A few dressed operators in place of all of T1 and T2: 9 electrons in 7 orbitals of the thioformyl radical

The thioformyl radical (CHS, SMILES [CH]=S). It lies in the xy plane. Bond lengths in Å: C–S 1.56; C–H 1.08. We keep 9 electrons in 7 localized ROHF/cc-pVDZ orbitals of the doublet, and freeze the other 14. Filled in the mean field: 1 = σ(C–H), 2 = s(S), 3 = π(C–S), 4 = πz(C–S). Half filled: 5 = π*(C–S). Empty: 6 = πz*(C–S), 7 = σ*(C–H).

H = Σ h_pq E_pq + ½ Σ (pq|rs)(E_pq E_rs − δ_qr E_ps), where E_pq = a_p†a_q + b_p†b_q, and a and b annihilate up and down electrons. Our bounds are for this finite model, defined by these rounded integrals, with h_pq = h_qp, (pq|rs) = (qp|rs) = (rs|pq) and all others zero. Repulsion integrals under 10 were replaced by their mean field. All energies are in millihartree.
h11 = −3511, h22 = −3464, h33 = −3263, h44 = −3278, h55 = −3069, h66 = −3148, h77 = −2575, h12 = 20, h13 = 14, h15 = −3, h17 = −357, h23 = 49, h25 = 4, h27 = 9, h35 = −92, h37 = 26, h46 = −70, h57 = 111
(11|11) = 705, (11|22) = 207, (11|33) = 295, (11|44) = 320, (11|55) = 428, (11|66) = 431, (11|77) = 636, (22|22) = 570, (22|33) = 407, (22|44) = 383, (22|55) = 296, (22|66) = 335, (22|77) = 215, (33|33) = 424, (33|44) = 380, (33|55) = 360, (33|66) = 363, (33|77) = 297, (44|44) = 418, (44|55) = 349, (44|66) = 403, (44|77) = 318, (55|55) = 473, (55|66) = 419, (55|77) = 413, (66|66) = 471, (66|77) = 415, (77|77) = 634
(13|13) = 10, (14|14) = 13, (15|15) = 47, (16|16) = 41, (17|17) = 141, (23|23) = 60, (24|24) = 49, (25|25) = 29, (26|26) = 40, (34|34) = 19, (35|35) = 91, (36|36) = 13, (37|37) = 12, (45|45) = 11, (46|46) = 111, (56|56) = 27, (57|57) = 35, (67|67) = 22
(11|15) = −35, (11|17) = 31, (11|27) = −13, (11|35) = 102, (11|37) = −17, (11|46) = 124, (11|57) = 45, (22|17) = 25, (22|27) = 17, (22|35) = −95, (22|37) = 19, (22|46) = −104, (22|57) = −35, (33|17) = 46, (33|23) = −12, (33|35) = −28, (33|46) = −23, (33|57) = −33, (44|17) = 55, (44|46) = −10, (44|57) = −26, (55|13) = 13, (55|15) = 38, (55|17) = 76, (55|35) = 86, (55|37) = −18, (55|46) = 73, (55|57) = −11, (66|15) = 16, (66|17) = 93, (66|35) = 53, (66|37) = −16, (66|46) = 69, (66|57) = −17, (77|15) = −40, (77|27) = −12, (77|35) = 92, (77|37) = −21, (77|46) = 112, (77|57) = 38
(13|15) = 18, (14|16) = 23, (14|67) = 14, (15|17) = 34, (15|35) = 18, (16|47) = 13, (16|56) = 16, (16|67) = 26, (17|35) = 30, (17|37) = −12, (17|46) = 38, (17|57) = −36, (23|25) = −40, (23|27) = 12, (24|26) = −43, (34|56) = 14, (35|37) = −20, (35|46) = 78, (36|45) = 11, (37|46) = −18, (37|57) = 10, (45|56) = 10, (47|67) = 12

Can we bound the energy E of the lowest doublet to within 0.5 with a few well-chosen sums of cubic operators? The variational 2-RDM (two-electron reduced density matrix) lower bound, or bootstrap, is a semidefinite program. Its unknowns are the one- and two-body moments (expectation values), and it minimizes ⟨H⟩ under conditions that the true state meets. The moments that it finds, the minimizer, need not be those of any state. They can be taken real, and averaged over spin rotations and the changes of orbitals' signs that leave H unchanged. For an open shell, averaging over rotations makes the program smaller but the bound weaker. We start with the sum rules ⟨N⟩ = 9, ⟨E_pq N⟩ = 9⟨E_pq⟩ and ⟨S²⟩ = ¾, and with ⟨O†O⟩ ≥ 0 for every O that removes two electrons (the P condition), adds two (Q) or moves one (G). The three-index conditions T1 and T2 are large, so we impose them only on a few chosen operators, such as eigenvectors of their matrices at the current minimizer. Each can give a separate inequality, or a row of a small matrix, which covers their combinations too. At each step we try further conditions, shortlist them by their results, and from that list keep the cheapest that meets the target, or else the cheapest that gains at least nine tenths as much as the best.

For orbital 1, say, α1 = a1†a1, β1 = b1†b1, α1′ = 1 − α1, n1 = E11, m1 = 2 − n1, q1 = n1 − 1, S1 is its spin, and z1, s1 and d1 project on zero, single and double occupation. A configuration lists the number of electrons in each orbital. The upper bound comes from a trial state, here the lowest doublet eigenvector, at −17684.91. Its main configurations, with their weights rounded down, are 2222100 92.9%, 2220120 2.5%, 2211210 2.0%, 2221110 0.82%, 0222102 0.53%, 1221111 0.18%. Numbers are computed in floating point unless they are called proved. Proved bounds are rounded outwards. Unproved energies and gains can be off by 1 in their last digit, as we round them so that they add up. Working uses the printed numbers, an expectation value given without working uses the unrounded moments, and a 0 may be a small number rounded.

Step 1. P, Q and G give −17694.78, which leaves a gap of 9.87. We show a few of the moments, rounded, in units of 10⁻⁴. We mostly pick ones that differ a lot from the trial state's, or that a test below depends on.
moment | meaning | trial state | minimizer
n6 | electrons in πz*(C–S) | 928 | 1233
z1 | σ(C–H) empty | 71 | 116
m1n6 | holes in σ(C–H) times electrons in πz*(C–S) | 77 | 361
S3·S4 | spin correlation of π(C–S) and πz(C–S) | −52 | −122
E71² | a pair from σ(C–H) to σ*(C–H) | −1511 | −1739
E41E76 | electrons from σ(C–H) to πz(C–S) and from πz*(C–S) to σ*(C–H) | −234 | −357
E63E54 | electrons from π(C–S) to πz*(C–S) and from πz(C–S) to π*(C–S) | 453 | 101
Against the trial state, the minimizer changes the terms of H that move no electrons by +12.2. Among the others, it saves most on moving two electrons from π(C–S) and πz(C–S) to π*(C–S) and πz*(C–S) (−3.4), then a pair from σ(C–H) to σ*(C–H) (−3.2), then a pair from σ(C–H) to πz*(C–S) (−1.9).

Erdahl's T1 condition is ⟨O†O + OO†⟩ ≥ 0 for any sum O of products of three annihilators. The three-body terms cancel. T2 is like T1, but for products of a creator followed by two annihilators.
We count one eigenvector for each spin multiplet, and mark the quartets with a star. T1's lowest eigenvalues are −129, −111, −87, −59, −57, −54, −50, −44, −42, −37, −32*, −31, −26. T2's lowest eigenvalues are −208, −191, −155, −151, −117, −112, −105, −94, −87, −85, −85, −81, −77. The lowest eigenvector of T2 begins 0.53 a6†b5a5 + 0.36 a6†b6a6 − 0.36 a5†b6a5 − 0.34 b5†b6b5 + 0.26 b4†b6b4. These terms carry 72% of its weight, and on their own give ⟨O†O + OO†⟩ = 84, so the small terms are what makes it negative.

To find the numbered tests, we scan thousands of simple three-index inequalities at the minimizer, and pick a few that it breaks, favouring short ones with a large estimated gain.

(1) This tests the amplitude for moving two electrons from σ(C–H) and πz*(C–S) to πz(C–S) and σ*(C–H) with the T2 operators u = b1†a1a7 and v = b4†a1a6, writing (u,v) for ⟨u†v + vu†⟩.
(u,u) = ⟨α1β1′α7 + α1′β1α7′⟩ = ⟨½ m1 − z1 + ⅔ S1·S7⟩ = ½(243) − 116 + ⅔(−4) ≈ 2.8
(v,v) = ⟨α1β4′α6 + α1′β4α6′⟩ = ⟨½ m1 − ¼ m1m4 − ¼ m1n6 + ¼ m4n6 + ⅓ S1·S4 + ⅓ S1·S6 + ⅓ S4·S6⟩ = ½(243) − ¼(214) − ¼(361) + ¼(1763) + ⅓(−29) + ⅓(8) + ⅓(−139) ≈ 365
(u,v) = ⟨−a7†b4†b1a6⟩ = ⟨−⅓ E41E76 − ⅙ E71E46⟩ = −⅓(−357) − ⅙(216) = 83
For O = 6u − v, (O,O) = 36(2.8) + 365 − 12(83) ≈ −530, which is impossible. The trial state gives 347.

T2′ extends T2 by letting each of its two squares add its own single annihilators, on any of the same orbitals, to O. Three sets in braces give the orbitals for each of O's three factors. Eigenvectors halfway to the trial state are taken at the mean of its moments and the minimizer's.
A condition's cost is its number of Lagrange multipliers: one for an equation or inequality, and r(r + 1)/2 for each spin block with r rows, which makes 3724 for P, Q and G. Its gain is the rise in the bound when we add it and solve again.
To search for good orbitals for a type of condition, we estimate the gains of many choices, solve with up to three of the most promising, and list the best. Other candidates may just take the orbitals of a numbered test. In all we solve with 13 conditions, and list 11.
condition | cost | gain
lowest T1 eigenvector | 1 | 0.66
lowest T2 eigenvector | 1 | 0.42
(1) with any coefficients | 3 | 0.30
11 lowest T1 eigenvectors as separate inequalities | 11 | 1.77
11 lowest T2 eigenvectors as separate inequalities | 11 | 1.77
11 lowest T1 eigenvectors as one matrix | 56 | 2.38
11 lowest T1 eigenvectors halfway to the trial state as one matrix | 56 | 3.27
11 lowest T2 eigenvectors as one matrix | 66 | 2.19
11 lowest T2 eigenvectors halfway to the trial state as one matrix | 66 | 2.61
T1 on {4,7}{1,3,6}{1,3,6} | 192 | 1.13
T2′ on the commutators [H, a_p] | 231 | 0.00
We keep the 11 lowest T1 eigenvectors halfway to the trial state as one matrix, and the gap falls to 6.60.

Step 2.
moment | meaning | trial state | minimizer
n6 | electrons in πz*(C–S) | 928 | 1248
q5 | excess electrons in π*(C–S) | 232 | 57
m4n6 | holes in πz(C–S) times electrons in πz*(C–S) | 1445 | 1684
E53E64 | electrons from π(C–S) to π*(C–S) and from πz(C–S) to πz*(C–S) | −1874 | −2080
E63E56 | electrons from π(C–S) to πz*(C–S) and from πz*(C–S) to π*(C–S) | 40 | −43

T1's lowest eigenvalues are −109, −68, −63, −57, −36, −31, −28, −27, −22, −21*, −14, −10*, −9.2*. T2's lowest eigenvalues are −175, −136, −135, −93, −87, −77, −74, −70, −63, −62, −57, −55*, −52. The lowest eigenvector of T2 begins 0.55 a6†b5a5 + 0.34 a5†b6a5 + 0.34 b5†b6b5 − 0.26 b4†b6b4 − 0.24 a4†b5a5. These terms carry 66% of its weight, and on their own give ⟨O†O + OO†⟩ = 121.

(2) This tests the amplitude for moving an electron from π(C–S) to π*(C–S) with the T2 operators u = E36a4, v = E56a4 and w = E54a6.
(u,u) = ⟨m4 − ½ m3m4 + ½ m3n6 − ½ m4n6 − 2 S3·S6⟩ = 69
(v,v) = ⟨½ m4 + ½ n6 + ½ m4q5 − ½ m4n6 − ½ q5n6 − 2 S5·S6⟩ = 207
(w,w) = ⟨½ m4 + ½ n6 + ½ m4q5 − ½ m4n6 − ½ q5n6 − 2 S4·S5⟩ = 329
(u,v) = ⟨½ E53m4 + E63E56⟩ = −189
(u,w) = ⟨−½ E54E43 − ½ E63E56⟩ = −24
(v,w) = ⟨−¼ m4 − ¼ n6 − ¼ m4q5 + ¼ m4n6 + ¼ q5n6 + S4·S5 − S4·S6 + S5·S6⟩ = −23
For O = 6u + 4v + w, (O,O) = 36(69) + 16(207) + 329 + 48(−189) + 12(−24) + 8(−23) = −3419, which is impossible. The trial state gives 2287. Mixing in 3419/5706 ≈ 60% of the trial state would repair it, so alone it can close at most that much of the gap.

We solve with 12 conditions, and list 10.
condition | cost | gain
lowest T1 eigenvector | 1 | 0.42
lowest T2 eigenvector | 1 | 0.40
(2) alone | 1 | 0.07
11 lowest T1 eigenvectors as separate inequalities | 11 | 0.77
11 lowest T2 eigenvectors as separate inequalities | 11 | 0.99
11 lowest T1 eigenvectors as one matrix | 56 | 1.10
11 lowest T2 eigenvectors halfway to the trial state as one matrix | 56 | 1.75
11 lowest T2 eigenvectors as one matrix | 66 | 1.21
11 lowest T1 eigenvectors in one matrix with those kept | 213 | 1.49
T1 on {5,7}{1,3,4}{1,5,7} | 281 | 0.51
We keep the 11 lowest T2 eigenvectors halfway to the trial state as one matrix, and the gap falls to 4.85.

Step 3.
moment | meaning | trial state | minimizer
n6 | electrons in πz*(C–S) | 928 | 1214
q5 | excess electrons in π*(C–S) | 232 | 56
z1 | σ(C–H) empty | 71 | 96
E41E76 | electrons from σ(C–H) to πz(C–S) and from πz*(C–S) to σ*(C–H) | −234 | −337
E53E64 | electrons from π(C–S) to π*(C–S) and from πz(C–S) to πz*(C–S) | −1874 | −1995

T1's lowest eigenvalues are −39, −38, −37, −22, −19, −14, −12, −12*, −11, −9.6, −7.5, −5.0, −4.2*. T2's lowest eigenvalues are −56, −48, −45, −44, −43, −38, −37*, −37, −35, −34, −33*, −31, −29. The lowest eigenvector of T2 begins 0.42 a7†b6a6 + 0.24 a7†a7b1 + 0.23 a5†b7a1 + 0.23 a1†a5b1 + 0.23 a4†a5b4. These terms carry 39% of its weight, and on their own give ⟨O†O + OO†⟩ = 78.

(3) This tests the amplitude for moving two electrons from σ(C–H) and πz*(C–S) to πz(C–S) and σ*(C–H) with the T2 operators u = b1†a1a7, v = b4†a1a6 and w = b7†a1a5.
(u,u) = ⟨α1β1′α7 + α1′β1α7′⟩ = ⟨½ m1 − z1 + ⅔ S1·S7⟩ = 2
(v,v) = ⟨α1β4′α6 + α1′β4α6′⟩ = ⟨½ m1 − ¼ m1m4 − ¼ m1n6 + ¼ m4n6 + ⅓ S1·S4 + ⅓ S1·S6 + ⅓ S4·S6⟩ = 370
(w,w) = ⟨α1α5β7′ + α1′α5′β7⟩ = ⟨½ − ¼ m1 + ½ q5 − ¼ n7 − ¼ m1q5 + ¼ m1n7 − ¼ q5n7 + ⅓ S1·S5 + ⅓ S1·S7 + ⅓ S5·S7⟩ = 5006
(u,v) = ⟨−a7†b4†b1a6⟩ = ⟨−⅓ E41E76 − ⅙ E71E46⟩ = 73
(u,w) = ⟨−a7†b7†b1a5⟩ = ⟨−½ E71E75⟩ = −185
(v,w) = ⟨−a6†b7†b4a5⟩ = ⟨−⅙ E64E75 − ⅓ E74E65⟩ = 2
For O = 20u − 4v + w, (O,O) = 400(2) + 16(370) + 5006 − 160(73) + 40(−185) − 8(2) = −7370, which is impossible. The trial state gives 4187. So alone it can close at most 7370/11557 ≈ 64% of the gap.

We solve with 11 conditions, and list 10.
condition | cost | gain
lowest T1 eigenvector | 1 | 0.14
(3) alone | 1 | 0.26
11 lowest T1 eigenvectors as separate inequalities | 11 | 0.38
11 lowest T2 eigenvectors as separate inequalities | 11 | 0.58
22 lowest T2 eigenvectors as separate inequalities | 22 | 0.69
11 lowest T2 eigenvectors as one matrix | 48 | 0.79
11 lowest T1 eigenvectors as one matrix | 56 | 0.68
T1 on {1,5}{5,7}{1,3,7} | 130 | 0.33
11 lowest T2 eigenvectors in one matrix with those kept | 196 | 1.04
11 lowest T1 eigenvectors in one matrix with those kept | 213 | 1.03
We keep the 11 lowest T2 eigenvectors in one matrix with those kept, and the gap falls to 3.81.

Step 4.
moment | meaning | trial state | minimizer
d7 | σ*(C–H) doubly occupied | 66 | 78
n6 | electrons in πz*(C–S) | 928 | 1108
q5 | excess electrons in π*(C–S) | 232 | 117
E41E76 | electrons from σ(C–H) to πz(C–S) and from πz*(C–S) to σ*(C–H) | −234 | −297
E53E64 | electrons from π(C–S) to π*(C–S) and from πz(C–S) to πz*(C–S) | −1874 | −2006
Against the trial state, the minimizer changes the terms of H that move no electrons by +4.0. Among the others, it saves most on moving two electrons from π(C–S) and πz(C–S) to π*(C–S) and πz*(C–S) (−2.1), then two electrons from σ(C–H) and πz(C–S) to πz*(C–S) and σ*(C–H) (−1.0), then two electrons from π(C–S) to π*(C–S) and σ*(C–H) (−0.7).

T1's lowest eigenvalues are −35, −34, −20, −20, −17, −13, −12*, −11, −9.9, −9.0*, −7.3, −5.0, −4.5*. T2's lowest eigenvalues are −38, −37, −34, −32, −26, −25, −24, −23*, −23, −22, −21, −20, −20*. The lowest eigenvector of T2 begins 0.43 b5†b6b4 − 0.42 a7†b6a6 + 0.23 a5†b6a4 − 0.22 a3†a6b4 + 0.20 a5†a6b4. These terms carry 50% of its weight, and on their own give ⟨O†O + OO†⟩ = 79.

(4) This tests the amplitude for moving two electrons from σ(C–H) and πz*(C–S) to πz(C–S) and σ*(C–H) with the T2 operators u = b7†a1a7, v = b7†a3a7 and w = b6†a4a7.
(u,u) = ⟨α1α7β7′ + α1′α7′β7⟩ = ⟨½ n7 − d7 + ⅔ S1·S7⟩ = ½(179) − 78 + ⅔(−13) ≈ 2.8
(v,v) = ⟨α3α7β7′ + α3′α7′β7⟩ = ⟨½ n7 − d7 + ⅔ S3·S7⟩ = ½(179) − 78 + ⅔(−16) ≈ 0.8
(w,w) = ⟨α4β6′α7 + α4′β6α7′⟩ = ⟨½ n7 + ¼ m4n6 − ¼ m4n7 − ¼ n6n7 + ⅓ S4·S6 + ⅓ S4·S7 + ⅓ S6·S7⟩ = ½(179) + ¼(1506) − ¼(61) − ¼(123) + ⅓(−168) + ⅓(3) + ⅓(−18) = 359
(u,v) = ⟨a3†a1α7 − a3†a1β7⟩ = ⟨−⅙ E31n7 − ⅓ E71E37⟩ = −⅙(22) − ⅓(−29) = 6
(u,w) = ⟨−a4†b7†b6a1⟩ = ⟨−⅓ E41E76 − ⅙ E71E46⟩ = −⅓(−297) − ⅙(236) ≈ 60
(v,w) = ⟨−a4†b7†b6a3⟩ = ⟨−⅓ E43E76 − ⅙ E73E46⟩ = −⅓(84) − ⅙(−162) = −1
For O = 8u − 4v − w, (O,O) = 64(2.8) + 16(0.8) + 359 − 64(6) − 16(60) + 8(−1) = −801, which is impossible. The trial state gives 440.

We solve with 12 conditions, and list 10.
condition | cost | gain
(4) with any coefficients | 6 | 0.11
11 lowest T1 eigenvectors as separate inequalities | 11 | 0.28
11 lowest T2 eigenvectors as separate inequalities | 11 | 0.38
9 lowest T1 eigenvectors halfway to the trial state as one matrix | 31 | 0.52
11 lowest T2 eigenvectors halfway to the trial state as one matrix | 42 | 0.76
11 lowest T1 eigenvectors as one matrix | 48 | 0.42
11 lowest T2 eigenvectors as one matrix | 56 | 0.49
T2 on {1,7}†{1,7}{4,6} | 172 | 0.22
11 lowest T1 eigenvectors in one matrix with those kept | 196 | 0.74
11 lowest T2 eigenvectors in one matrix with those kept | 445 | 0.71
We keep the 11 lowest T2 eigenvectors halfway to the trial state as one matrix, and the gap falls to 3.05.

Step 5.
moment | meaning | trial state | minimizer
n6 | electrons in πz*(C–S) | 928 | 1113
q5 | excess electrons in π*(C–S) | 232 | 80
z1 | σ(C–H) empty | 71 | 80
E41E76 | electrons from σ(C–H) to πz(C–S) and from πz*(C–S) to σ*(C–H) | −234 | −275
E53E64 | electrons from π(C–S) to π*(C–S) and from πz(C–S) to πz*(C–S) | −1874 | −1986

T1's lowest eigenvalues are −29, −23, −15, −10, −9.5, −6.3, −5.4, −5.4*, −4.0, −3.0, −2.2*, −1.8*, −1.6. T2's lowest eigenvalues are −20, −19, −18, −16, −16, −16*, −15*, −15, −14, −14, −13*, −13, −12. The lowest eigenvector of T1 begins 0.93 b6a6b4 − 0.18 b5a5b4 − 0.15 b6b5a5 + 0.12 b7b6a3 − 0.09 b6a5b3. These terms carry 94% of its weight, and on their own give ⟨O†O + OO†⟩ = 8.

(5) This tests the amplitude for moving two electrons from σ(C–H) and πz*(C–S) to πz(C–S) and σ*(C–H) with the T2 operators u = b1†a1a7, v = b5†a1a7 and w = b4†a1a6.
(u,u) = ⟨α1β1′α7 + α1′β1α7′⟩ = ⟨½ m1 − z1 + ⅔ S1·S7⟩ = 5
(v,v) = ⟨α1β5′α7 + α1′β5α7′⟩ = ⟨¼ m1 + ¼ n7 + ¼ m1q5 − ¼ m1n7 − ¼ q5n7 + ⅓ S1·S5 + ⅓ S1·S7 + ⅓ S5·S7⟩ = 7
(w,w) = ⟨α1β4′α6 + α1′β4α6′⟩ = ⟨½ m1 − ¼ m1m4 − ¼ m1n6 + ¼ m4n6 + ⅓ S1·S4 + ⅓ S1·S6 + ⅓ S4·S6⟩ = 372
(u,v) = ⟨b5†b1α1′ − b5†b1α7⟩ = ⟨½ E51m1 − ⅓ E51n7 − ⅙ E71E57⟩ = −9
(u,w) = ⟨−a7†b4†b1a6⟩ = ⟨−⅓ E41E76 − ⅙ E71E46⟩ = 51
(v,w) = ⟨−a6†b5†b4a7⟩ = ⟨−⅓ E54E67 − ⅙ E64E57⟩ = −13
For O = 9u + 5v − w, (O,O) = 81(5) + 25(7) + 372 + 90(−9) − 18(51) − 10(−13) = −646, which is impossible. The trial state gives 800. So alone it can close at most 646/1446 ≈ 45% of the gap.

We solve with 12 conditions, and list 10.
condition | cost | gain
(5) alone | 1 | 0.03
11 lowest T1 eigenvectors as separate inequalities | 11 | 0.17
11 lowest T2 eigenvectors as separate inequalities | 11 | 0.23
7 lowest T1 eigenvectors halfway to the trial state as one matrix | 22 | 0.20
22 lowest T2 eigenvectors as separate inequalities | 22 | 0.25
11 lowest T2 eigenvectors as one matrix | 42 | 0.26
11 lowest T1 eigenvectors as one matrix | 48 | 0.23
11 lowest T1 eigenvectors in one matrix with those kept | 196 | 0.36
T1 on {1}{4,5,6,7}{1,4,5,6,7} | 231 | 0.09
11 lowest T2 eigenvectors in one matrix with those kept | 675 | 0.61
We keep the 11 lowest T2 eigenvectors in one matrix with those kept, and the gap falls to 2.44.

Step 6. The unit is now 10⁻⁵.
moment | meaning | trial state | minimizer
n6 | electrons in πz*(C–S) | 9278 | 10749
s5 | π*(C–S) singly occupied | 97364 | 96473
E31E12 | electrons from σ(C–H) to π(C–S) and from s(S) to σ(C–H) | −1 | −157
E51E12 | electrons from σ(C–H) to π*(C–S) and from s(S) to σ(C–H) | −3 | 189
E53E64 | electrons from π(C–S) to π*(C–S) and from πz(C–S) to πz*(C–S) | −18744 | −19845

T1's lowest eigenvalues are −216, −124, −99, −67, −52, −50, −39*, −37*, −29, −29, −20, −14, −6.5. T2's lowest eigenvalues are −144, −134, −124, −109, −108, −106, −105, −99, −94, −91, −90*, −87*, −86. The lowest eigenvector of T1 begins 0.87 b6a6b4 + 0.23 a7b6b3 − 0.20 b7b6a3 + 0.16 a7b4b3 + 0.16 b5a5b4. These terms carry 90% of its weight, and on their own give ⟨O†O + OO†⟩ = 203.

(6) This tests the amplitude for moving an electron from s(S) to π*(C–S) with the T2 operators u = b2†a2a3, v = b2†a2a5 and w = b1†a1a2.
(u,u) = ⟨α2β2′α3 + α2′β2α3′⟩ = ⟨½ m2 − z2 + ⅔ S2·S3⟩ = ½(155) − 72 + ⅔(−2) ≈ 4.2
(v,v) = ⟨α2β2′α5 + α2′β2α5′⟩ = ⟨½ m2 − z2 + ⅔ S2·S5⟩ = ½(155) − 72 + ⅔(2) ≈ 6.8
(w,w) = ⟨α1β1′α2 + α1′β1α2′⟩ = ⟨½ m1 − z1 + ⅔ S1·S2⟩ = ½(1877) − 746 + ⅔(−2) ≈ 191
(u,v) = ⟨−a5†a3α2′ + a5†a3β2′⟩ = ⟨⅙ E53m2 − ⅓ E52E23⟩ = ⅙(−13) − ⅓(−6) ≈ −0.2
(u,w) = ⟨a3†b1†b2a1⟩ = ⟨−⅙ E32m1 + ⅓ E31E12⟩ = −⅙(−72) + ⅓(−157) ≈ −40
(v,w) = ⟨a5†b1†b2a1⟩ = ⟨−⅙ E52m1 + ⅓ E51E12⟩ = −⅙(56) + ⅓(189) ≈ 54
For O = 3u − 3v + w, (O,O) = 9(4.2) + 9(6.8) + 191 − 18(−0.2) + 6(−40) − 6(54) ≈ −270, which is impossible. The trial state gives 269. So alone it can close at most 270/539 ≈ 50% of the gap.

We solve with 11 conditions, and list 10.
condition | cost | gain
(6) alone | 1 | 0.01
11 lowest T1 eigenvectors as separate inequalities | 11 | 0.12
11 lowest T2 eigenvectors as separate inequalities | 11 | 0.14
13 lowest T1 eigenvectors as separate inequalities | 13 | 0.12
11 lowest T1 eigenvectors as one matrix | 48 | 0.16
11 lowest T2 eigenvectors halfway to the trial state as one matrix | 48 | 0.26
11 lowest T2 eigenvectors as one matrix | 56 | 0.19
11 lowest T1 eigenvectors in one matrix with those kept | 196 | 0.25
T1 on {7}{1,6,7}{1,3,4,5,6} | 259 | 0.04
11 lowest T2 eigenvectors in one matrix with those kept | 1090 | 0.36
We keep the 11 lowest T2 eigenvectors in one matrix with those kept, and the gap falls to 2.08.

We stop here, at our limit of six steps.

These six additions cost 2115, and fall short of the target. Leaving out each addition in turn would lose 0.25, 0.00, 0.00, 0.00, 0.00 and 0.36. For comparison, P, Q and G would leave 3.39 with all of T1 at a cost of 6958, or 0.42 with all of T2′ at a cost of 74781.

For the member of the multiplet with Sz = S, which S₊ annihilates, instead of the average over rotations, P, Q and G alone would cost 10675 and leave an energy gap of 5.27.

For the conditions that we kept, the Lagrange multipliers write H as a constant plus terms with nonnegative expectation values (a sum-of-squares certificate, too long to print). Rounding them and the trial state, checking in exact arithmetic and rounding the result outwards proves −17686.99 ≤ E ≤ −17684.90.
Evaluating the certificate in the trial state shows where the remaining gap is, rounded so as to add up: 0.05 in P, 0.24 in Q, 0.56 in G, 0.22 in step 1's addition, 0.04 in step 5's addition and 0.97 in step 6's addition. The other conditions have under 0.01 each.